Which orbitals need the T2′ condition

Example 1: the radical CH₅B₂Be (SMILES [BeH][C](B)B) with its Be–C bond stretched to 2.00 Å, in STO-3G

The radical CH₅B₂Be (SMILES [BeH][C](B)B, with its heavy atoms numbered from the left), with its Be–C bond stretched from 1.68 to 2.00 Å. Its nuclei are fixed at these points, in Å:
Be −0.124 −2.006 0
C 0.045 −0.013 0
B3 0.036 0.724 −1.303
B4 0.036 0.724 1.303
H5 −0.23 −3.278 0
H6 0.86 0.558 −2.127
H7 −0.812 1.512 −1.519
H8 0.86 0.558 2.127
H9 −0.812 1.512 1.519
We keep 17 electrons in 21 localized ROHF/STO-3G orbitals of the doublet, and freeze 8 core electrons. Filled in Hartree–Fock: 1 = σ(Be–C), 2 = σ(Be–H5), 3 = σ(C–B3), 4 = σ(C–B4), 5 = σ(B3–H6), 6 = σ(B3–H7), 7 = σ(B4–H8), 8 = σ(B4–H9). Half filled: 9 = p(C). Empty: 10 = pz(Be), 11 = p(Be), 12 = σ*(Be–C), 13 = σ*(Be–H5), 14 = σ*(C–B3), 15 = σ*(C–B4), 16 = p(B3), 17 = σ*(B3–H6), 18 = σ*(B3–H7), 19 = p(B4), 20 = σ*(B4–H8), 21 = σ*(B4–H9).

H is the Hamiltonian in these orbitals, defined by its integrals rounded to doubles, and E₀ is its lowest doublet energy, in this finite basis and not the continuum. Energies are in millihartree, measured from the Hartree–Fock energy, rounded to −103.39950 hartree. Hartree–Fock means the solution that our iterations reach, which need not be the lowest. Bounds are proved, rounding errors included, and other numbers are only computed. The bounds are rounded outwards, and the windows between them come from the printed numbers, as do percentages. A solve can stop short of its optimum, usually by under 0.1 millihartree, so two solves of the same program can differ slightly.

A lower bound L comes from a semidefinite program that writes H − L as a sum of squares, plus terms that vanish at this electron number and spin. The P, Q and G conditions supply the squares O†O in which O is a sum of terms a_p a_q (P), of terms a†_p a†_q (Q), or of terms a†_p a_q and a constant (G). The T2′ condition supplies (C + u)†(C + u) + (C + v)(C + v)†, whose three-body parts cancel. Here C is a sum of cubic terms a†_p a_q a_r, and u and v are sums of single annihilators. We take the state with S_z = S, and use the terms of T2′ that change S_z by ½. The dual program minimizes the energy over one- and two-electron density matrices that give the vanishing terms a zero mean and no allowed square a negative one. No real state need have these relaxed density matrices. A square's mean is a quadratic form in its coefficients, so each condition says that this form's matrix has no negative eigenvalue. To write it, we normal-order the terms with respect to Hartree–Fock, and count distinct products of spin-orbital operators as orthonormal.

An upper bound comes from a trial state, for which we try two or more choices of orbitals and starting point, suggested by a rough solve with T2′, and keep the most promising. Apart from the bound, we compute the state's second-order perturbation correction, from a random sample of its terms if there are too many to sum.

A selected-CI trial state of about 1.6 million determinants in localized orbitals gives E₀ ≤ −180.9, and second-order perturbation theory would lower its energy by 0.46. P, Q and G give E₀ ≥ −260.2, so the window between the bounds is 79.3 wide.

The whole T2′ matrix has rows for 21³ = 9261 index triples pqr. It gives E₀ ≥ −184.1, a window of 3.2. To see which orbitals it needs, we now allow only the triples with at least two indices in a set A, and let u and v range over all orbitals. Each round tries adding each group of orbitals to A, and also loosening the rule so that a triple needs one index fewer in A, and keeps the change that gains most per new triple. Where two tries are the same up to symmetry, we may solve just one. We stop once we have 94% of the whole matrix's gain or 70% of its triples, or when only one group is left. A group's change in occupation is the sum of |occupation − Hartree–Fock occupation| over its orbitals.
group | orbitals | change in occupation in the trial state | in the relaxed density matrices of P, Q and G
σ(Be–C) | 1, 12 | 0.095 | 0.142
σ(Be–H5) | 2, 13 | 0.046 | 0.067
σ(C–B3) | 3, 14 | 0.047 | 0.079
σ(C–B4) | 4, 15 | 0.047 | 0.079
σ(B3–H6) | 5, 17 | 0.043 | 0.068
σ(B3–H7) | 6, 18 | 0.044 | 0.069
σ(B4–H8) | 7, 20 | 0.043 | 0.068
σ(B4–H9) | 8, 21 | 0.044 | 0.069
p(C) | 9 | 0.012 | 0.027
pz(Be) | 10 | 0.009 | 0.024
p(Be) | 11 | 0.018 | 0.038
p(B3) | 16 | 0.022 | 0.055
p(B4) | 19 | 0.022 | 0.055

Before trying a change, we find the lowest and the fifth-lowest eigenvalue of the enlarged T2′ matrix at the present relaxed density matrices, in thousandths. A negative eigenvalue is a violation, and any above −0.05 is shown as 0. We also find the excess pair energy: how much lower the relaxed density matrices put the mean of H's double excitations ij → ab, from occupied to empty orbitals, than the trial state does. It counts the excitations whose four indices would contain an allowed triple for the first time. We leave it out where it is negligible for every change, and altogether if the relaxed one-electron density matrix, with either none or all of the triples, is far from the trial state's.

Round 1, with A empty.
change | new triples | lowest eigenvalue | fifth | excess pair energy
σ(Be–C) | 236 | −3.0 | −2.0 | 9.2
σ(Be–H5) | 236 | −4.7 | −3.3 | 3.1
σ(C–B3) | 236 | −4.1 | −2.1 | 11.6
σ(C–B4) | 236 | −4.1 | −2.1 | 11.6
σ(B3–H6) | 236 | −4.5 | −2.9 | 6.0
σ(B3–H7) | 236 | −4.4 | −2.8 | 5.9
σ(B4–H8) | 236 | −4.5 | −2.9 | 6.0
σ(B4–H9) | 236 | −4.4 | −2.8 | 5.9
p(C) | 61 | 0 | 0 | 0.2
pz(Be) | 61 | −0.3 | 0 | 1.5
p(Be) | 61 | 0 | 0 | 1.3
p(B3) | 61 | 0 | 0 | 4.2
p(B4) | 61 | 0 | 0 | 4.2
Gains (here and below, from the unrounded bounds), largest first: σ(B3–H6) 0.85, σ(B4–H8) 0.85, σ(B3–H7) 0.83, σ(B4–H9) 0.83, σ(Be–H5) 0.48, σ(C–B3) 0.28, σ(C–B4) 0.28, σ(Be–C) 0.05, p(C) 0.00, pz(Be) 0.00, p(Be) 0.00, p(B3) 0.00, p(B4) 0.00.
We add σ(B3–H6), which allows 2³ + 3·2²·19 = 236 triples and gives E₀ ≥ −259.3, a window of 78.4.

Round 2, with A = {5, 17}.
change | new triples | lowest eigenvalue | fifth | excess pair energy
σ(Be–C) | 644 | −5.8 | −4.7 | 10.1
σ(Be–H5) | 644 | −5.9 | −4.7 | 3.2
σ(C–B3) | 644 | −9.2 | −7.5 | 13.2
σ(C–B4) | 644 | −5.4 | −4.0 | 12.3
σ(B3–H7) | 644 | −9.6 | −8.7 | 7.8
σ(B4–H8) | 644 | −5.5 | −4.6 | 6.1
σ(B4–H9) | 644 | −5.4 | −4.3 | 6.1
p(C) | 277 | −4.2 | −3.7 | 1.2
pz(Be) | 277 | −1.7 | −1.2 | 1.7
p(Be) | 277 | −1.3 | −0.9 | 1.5
p(B3) | 277 | −5.7 | −4.5 | 4.8
p(B4) | 277 | −2.6 | −1.8 | 4.6
looser rule | 2166 | −16.9 | −11.4 | 5.9
Gains, largest first: looser rule 8.8, σ(B3–H7) 5.2, σ(C–B3) 4.3, p(B3) 1.4, σ(C–B4) 1.2, σ(Be–C) 1.1, σ(B4–H8) 1.1, σ(B4–H9) 1.1, p(C) 0.93, σ(Be–H5) 0.69, p(B4) 0.26, pz(Be) 0.14, p(Be) 0.13.
We add σ(B3–H7), which allows 4³ + 3·4²·17 = 880 triples and gives E₀ ≥ −254.1, a window of 73.2.

Round 3, with A = {5, 6, 17, 18}.
change | new triples | lowest eigenvalue | fifth | excess pair energy
σ(Be–C) | 956 | −8.5 | −7.0 | 10.5
σ(Be–H5) | 956 | −9.7 | −5.6 | 3.2
σ(C–B3) | 956 | −9.8 | −7.8 | 10.8
σ(C–B4) | 956 | −6.7 | −5.4 | 12.7
σ(B4–H8) | 956 | −7.4 | −5.4 | 6.3
σ(B4–H9) | 956 | −6.8 | −5.3 | 6.2
p(C) | 445 | −6.3 | −4.5 | 2.0
pz(Be) | 445 | −2.4 | −1.9 | 1.7
p(Be) | 445 | −2.1 | −1.7 | 1.6
p(B3) | 445 | −7.9 | −5.6 | 4.0
p(B4) | 445 | −3.7 | −3.1 | 4.7
looser rule | 3468 | −18.0 | −13.9 | 5.0
Gains, largest first: looser rule 12.0, σ(C–B3) 6.4, p(B3) 3.9, σ(Be–C) 3.4, σ(C–B4) 2.9, p(C) 2.7, σ(B4–H8) 1.7, σ(B4–H9) 1.7, σ(Be–H5) 1.1, p(B4) 0.83, p(Be) 0.48, pz(Be) 0.41.
We add p(B3), which allows 5³ + 3·5²·16 = 1325 triples and gives E₀ ≥ −250.2, a window of 69.3.

Round 4, with A = {5, 6, 16–18}.
change | new triples | lowest eigenvalue | fifth | excess pair energy
σ(Be–C) | 1076 | −10.8 | −8.9 | 11.3
σ(Be–H5) | 1076 | −11.4 | −7.2 | 3.4
σ(C–B3) | 1076 | −10.6 | −7.9 | 10.2
σ(C–B4) | 1076 | −8.5 | −7.2 | 13.8
σ(B4–H8) | 1076 | −8.8 | −6.0 | 6.5
σ(B4–H9) | 1076 | −8.9 | −6.1 | 6.4
p(C) | 511 | −7.5 | −5.0 | 2.3
pz(Be) | 511 | −3.2 | −2.8 | 1.9
p(Be) | 511 | −3.2 | −2.5 | 1.7
p(B4) | 511 | −5.0 | −3.7 | 5.3
looser rule | 3840 | −18.6 | −15.1 | 7.5
Gains, largest first: looser rule 12.4, σ(C–B3) 8.6, σ(Be–C) 4.8, σ(C–B4) 4.4, p(C) 3.0, σ(B4–H8) 2.2, σ(B4–H9) 2.2, σ(Be–H5) 1.4, p(B4) 1.2, p(Be) 0.69, pz(Be) 0.60.
We add σ(C–B3), which allows 7³ + 3·7²·14 = 2401 triples and gives E₀ ≥ −241.6, a window of 60.7.

Round 5, with A = {3, 5, 6, 14, 16–18}.
change | new triples | lowest eigenvalue | fifth | excess pair energy
σ(Be–C) | 1244 | −14.1 | −10.2 | 11.1
σ(Be–H5) | 1244 | −10.4 | −7.4 | 3.5
σ(C–B4) | 1244 | −11.8 | −9.3 | 13.5
σ(B4–H8) | 1244 | −9.4 | −7.3 | 6.9
σ(B4–H9) | 1244 | −9.8 | −7.3 | 6.9
p(C) | 607 | −9.4 | −5.3 | 2.4
pz(Be) | 607 | −4.2 | −3.2 | 2.7
p(Be) | 607 | −3.9 | −3.1 | 2.2
p(B4) | 607 | −7.1 | −5.3 | 6.8
looser rule | 4116 | −21.9 | −14.8 | 8.9
Gains, largest first: looser rule 17.8, σ(Be–C) 9.1, σ(C–B4) 8.8, p(C) 4.8, σ(B4–H8) 3.8, σ(B4–H9) 3.7, p(B4) 2.8, σ(Be–H5) 2.2, p(Be) 1.4, pz(Be) 1.3.
We add p(C), which allows 8³ + 3·8²·13 = 3008 triples and gives E₀ ≥ −236.8, a window of 55.9.

Round 6, with A = {3, 5, 6, 9, 14, 16–18}.
change | new triples | lowest eigenvalue | fifth | excess pair energy
σ(Be–C) | 1292 | −18.1 | −11.6 | 11.5
σ(Be–H5) | 1292 | −11.9 | −8.9 | 3.7
σ(C–B4) | 1292 | −14.3 | −9.7 | 13.0
σ(B4–H8) | 1292 | −10.9 | −8.9 | 7.3
σ(B4–H9) | 1292 | −11.4 | −8.8 | 7.2
pz(Be) | 637 | −4.7 | −3.6 | 2.7
p(Be) | 637 | −7.0 | −5.1 | 3.6
p(B4) | 637 | −8.4 | −6.4 | 7.5
looser rule | 4056 | −23.1 | −17.7 | 11.3
Gains, largest first: looser rule 20.1, σ(Be–C) 11.6, σ(C–B4) 11.2, σ(B4–H9) 5.6, σ(B4–H8) 5.5, p(B4) 3.9, σ(Be–H5) 3.2, p(Be) 2.2, pz(Be) 1.6.
We add σ(Be–C), which allows 10³ + 3·10²·11 = 4300 triples and gives E₀ ≥ −225.2, a window of 44.3.

Round 7, with A = {1, 3, 5, 6, 9, 12, 14, 16–18}.
change | new triples | lowest eigenvalue | fifth | excess pair energy
σ(Be–H5) | 1316 | −11.2 | −8.7 | 3.8
σ(C–B4) | 1316 | −12.1 | −9.9 | 9.9
σ(B4–H8) | 1316 | −11.2 | −9.5 | 7.0
σ(B4–H9) | 1316 | −11.6 | −9.2 | 6.9
pz(Be) | 661 | −4.9 | −4.2 | 1.7
p(Be) | 661 | −6.1 | −4.5 | 2.0
p(B4) | 661 | −9.5 | −7.1 | 7.1
looser rule | 3630 | −17.2 | −14.5 | 8.0
Gains, largest first: looser rule 20.6, σ(C–B4) 13.6, σ(B4–H9) 7.5, σ(B4–H8) 7.4, p(B4) 6.1, σ(Be–H5) 5.6, p(Be) 2.6, pz(Be) 2.3.
We add σ(C–B4), which allows 12³ + 3·12²·9 = 5616 triples and gives E₀ ≥ −211.6, a window of 30.7.

Round 8, with A = {1, 3–6, 9, 12, 14–18}.
change | new triples | lowest eigenvalue | fifth | excess pair energy
σ(Be–H5) | 1244 | −11.1 | −8.7 | 3.4
σ(B4–H8) | 1244 | −11.4 | −10.6 | 6.4
σ(B4–H9) | 1244 | −11.3 | −10.2 | 6.3
pz(Be) | 637 | −4.2 | −3.6 | 1.2
p(Be) | 637 | −5.5 | −4.1 | 1.4
p(B4) | 637 | −7.5 | −6.2 | 4.1
looser rule | 2916 | −13.5 | −11.9 | 6.1
Gains, largest first: looser rule 17.2, σ(B4–H9) 10.4, σ(B4–H8) 10.3, σ(Be–H5) 5.8, p(B4) 5.2, p(Be) 2.4, pz(Be) 2.0.
We add σ(B4–H9), which allows 14³ + 3·14²·7 = 6860 triples and gives E₀ ≥ −201.3, a window of 20.4.

So 74% of the triples gain 58.9 of the possible 76.1, or 77%.

Example 2: H₃C···H···CN with H1 1.78 Å from C2 and 1.10 Å from C6 (doublet), in the valence orbitals of 6-31G

The definitions and methods carry over from above, with every symbol now referring to this example.

The reacting complex H₃C···H···CN, with H1 1.78 Å from C2 and 1.10 Å from C6, in a straight line. Its nuclei are fixed at these points, in Å:
H1 0 −0.224 0
C2 0 −2.004 0
H3 0.51 −2.365 0.884
H4 −1.02 −2.365 0
H5 0.51 −2.365 −0.884
C6 0 0.876 0
N 0 2.013 0
We keep 17 electrons in 16 localized ROHF/6-31G valence orbitals of the doublet, freeze 6 core electrons and leave out everything beyond the span of the intrinsic atomic orbitals (built on a minimal ANO-RCC basis). Filled in Hartree–Fock: 1 = σ(H1–C6), 2 = σ(C2–H3), 3 = σ(C2–H4), 4 = σ(C2–H5), 5 = σ(C6–N), 6 = πx(C6–N), 7 = πz(C6–N), 8 = sp(N). Half filled: 9 = sp(C2). Empty: 10 = σ*(H1–C6), 11 = σ*(C2–H3), 12 = σ*(C2–H4), 13 = σ*(C2–H5), 14 = σ*(C6–N), 15 = πx*(C6–N), 16 = πz*(C6–N).

Energies are in millihartree, measured from the Hartree–Fock energy, rounded to −132.35064 hartree.

A selected-CI trial state of about 2 million determinants in localized orbitals gives E₀ ≤ −209.4, and second-order perturbation theory would lower its energy by less than 0.01. P, Q and G give E₀ ≥ −252.7, so the window between the bounds is 43.3 wide.

The whole T2′ matrix has rows for 16³ = 4096 index triples pqr. It gives E₀ ≥ −210.9, a window of 1.5. To see which orbitals it needs, we now allow only the triples with all three indices in a set A, and let u and v range over all orbitals. Each round tries adding each group of orbitals to A, and keeps the change that gains most.
group | orbitals | change in occupation in the trial state | in the relaxed density matrices of P, Q and G
σ(H1–C6) | 1, 10 | 0.044 | 0.063
σ(C2–H3) | 2, 11 | 0.045 | 0.057
σ(C2–H4) | 3, 12 | 0.045 | 0.057
σ(C2–H5) | 4, 13 | 0.045 | 0.057
σ(C6–N) | 5, 14 | 0.033 | 0.040
πx(C6–N) | 6, 15 | 0.139 | 0.174
πz(C6–N) | 7, 16 | 0.139 | 0.174
sp(N) | 8 | 0.011 | 0.026
sp(C2) | 9 | 0.002 | 0.022

We start with πx(C6–N) and πz(C6–N), where the trial state changes the occupations most. That allows 4³ = 64 triples and gives E₀ ≥ −251.4, a window of 42.0.

Round 1, with A = {6, 7, 15, 16}.
change | new triples | lowest eigenvalue | fifth | excess pair energy
σ(H1–C6) | 152 | −5.0 | −4.3 | 10.3
σ(C2–H3) | 152 | −2.0 | −1.6 | 2.3
σ(C2–H4) | 152 | −2.0 | −1.6 | 2.3
σ(C2–H5) | 152 | −2.0 | −1.6 | 2.3
σ(C6–N) | 152 | −3.6 | −3.4 | 10.0
sp(N) | 61 | −2.1 | −1.5 | 3.9
sp(C2) | 61 | −0.6 | −0.2 | 1.1
Gains (here and below, from the unrounded bounds), largest first: σ(C6–N) 2.0, σ(H1–C6) 1.5, sp(N) 0.16, sp(C2) 0.02, σ(C2–H3) 0.01, σ(C2–H4) 0.01, σ(C2–H5) 0.01.
We add σ(C6–N), which allows 6³ = 216 triples and gives E₀ ≥ −249.3, a window of 39.9.

Round 2, with A = {5–7, 14–16}.
change | new triples | lowest eigenvalue | fifth | excess pair energy
σ(H1–C6) | 296 | −10.0 | −7.6 | 8.5
σ(C2–H3) | 296 | −3.0 | −2.3 | 2.3
σ(C2–H4) | 296 | −3.2 | −2.3 | 2.3
σ(C2–H5) | 296 | −2.9 | −2.3 | 2.3
sp(N) | 127 | −3.8 | −3.5 | 2.9
sp(C2) | 127 | −1.3 | −1.0 | 1.0
Gains, largest first: σ(H1–C6) 6.9, sp(N) 3.6, sp(C2) 0.35, σ(C2–H3) 0.04, σ(C2–H4) 0.04, σ(C2–H5) 0.04.
We add σ(H1–C6), which allows 8³ = 512 triples and gives E₀ ≥ −242.4, a window of 33.0.

Round 3, with A = {1, 5–7, 10, 14–16}.
change | new triples | lowest eigenvalue | fifth | excess pair energy
σ(C2–H3) | 488 | −6.4 | −5.0 | 2.9
σ(C2–H4) | 488 | −6.4 | −5.0 | 2.9
σ(C2–H5) | 488 | −6.4 | −5.0 | 2.9
sp(N) | 217 | −6.9 | −5.3 | 1.7
sp(C2) | 217 | −8.9 | −6.0 | 0.6
Gains, largest first: sp(N) 8.5, sp(C2) 4.9, σ(C2–H3) 0.48, σ(C2–H4) 0.48, σ(C2–H5) 0.48.
We add sp(N), which allows 9³ = 729 triples and gives E₀ ≥ −234.0, a window of 24.6.

Round 4, with A = {1, 5–8, 10, 14–16}.
change | new triples | lowest eigenvalue | fifth | excess pair energy
σ(C2–H3) | 602 | −8.8 | −7.7 | 2.7
σ(C2–H4) | 602 | −8.8 | −7.7 | 2.8
σ(C2–H5) | 602 | −8.8 | −7.7 | 2.8
sp(C2) | 271 | −8.8 | −7.7 | 0.4
Gains, largest first: sp(C2) 5.2, σ(C2–H3) 0.66, σ(C2–H4) 0.66, σ(C2–H5) 0.66.
We add sp(C2), which allows 10³ = 1000 triples and gives E₀ ≥ −228.8, a window of 19.4.

Round 5, with A = {1, 5–10, 14–16}.
change | new triples | lowest eigenvalue | fifth | excess pair energy
σ(C2–H3) | 728 | −12.6 | −11.2 | 2.7
σ(C2–H4) | 728 | −12.5 | −11.1 | 2.7
σ(C2–H5) | 728 | −12.6 | −11.2 | 2.7
Gains, largest first: σ(C2–H3) 1.5, σ(C2–H4) 1.5, σ(C2–H5) 1.5.
We add σ(C2–H3), which allows 12³ = 1728 triples and gives E₀ ≥ −227.2, a window of 17.8.

Round 6, with A = {1, 2, 5–11, 14–16}.
change | new triples | lowest eigenvalue | fifth | excess pair energy
σ(C2–H4) | 1016 | −14.7 | −10.8 | 6.3
σ(C2–H5) | 1016 | −14.7 | −10.9 | 6.3
Gains, largest first: σ(C2–H4) 5.1, σ(C2–H5) 5.1.
We add σ(C2–H4), which allows 14³ = 2744 triples and gives E₀ ≥ −222.1, a window of 12.7.

So 67% of the triples gain 30.6 of the possible 41.8, or 73%.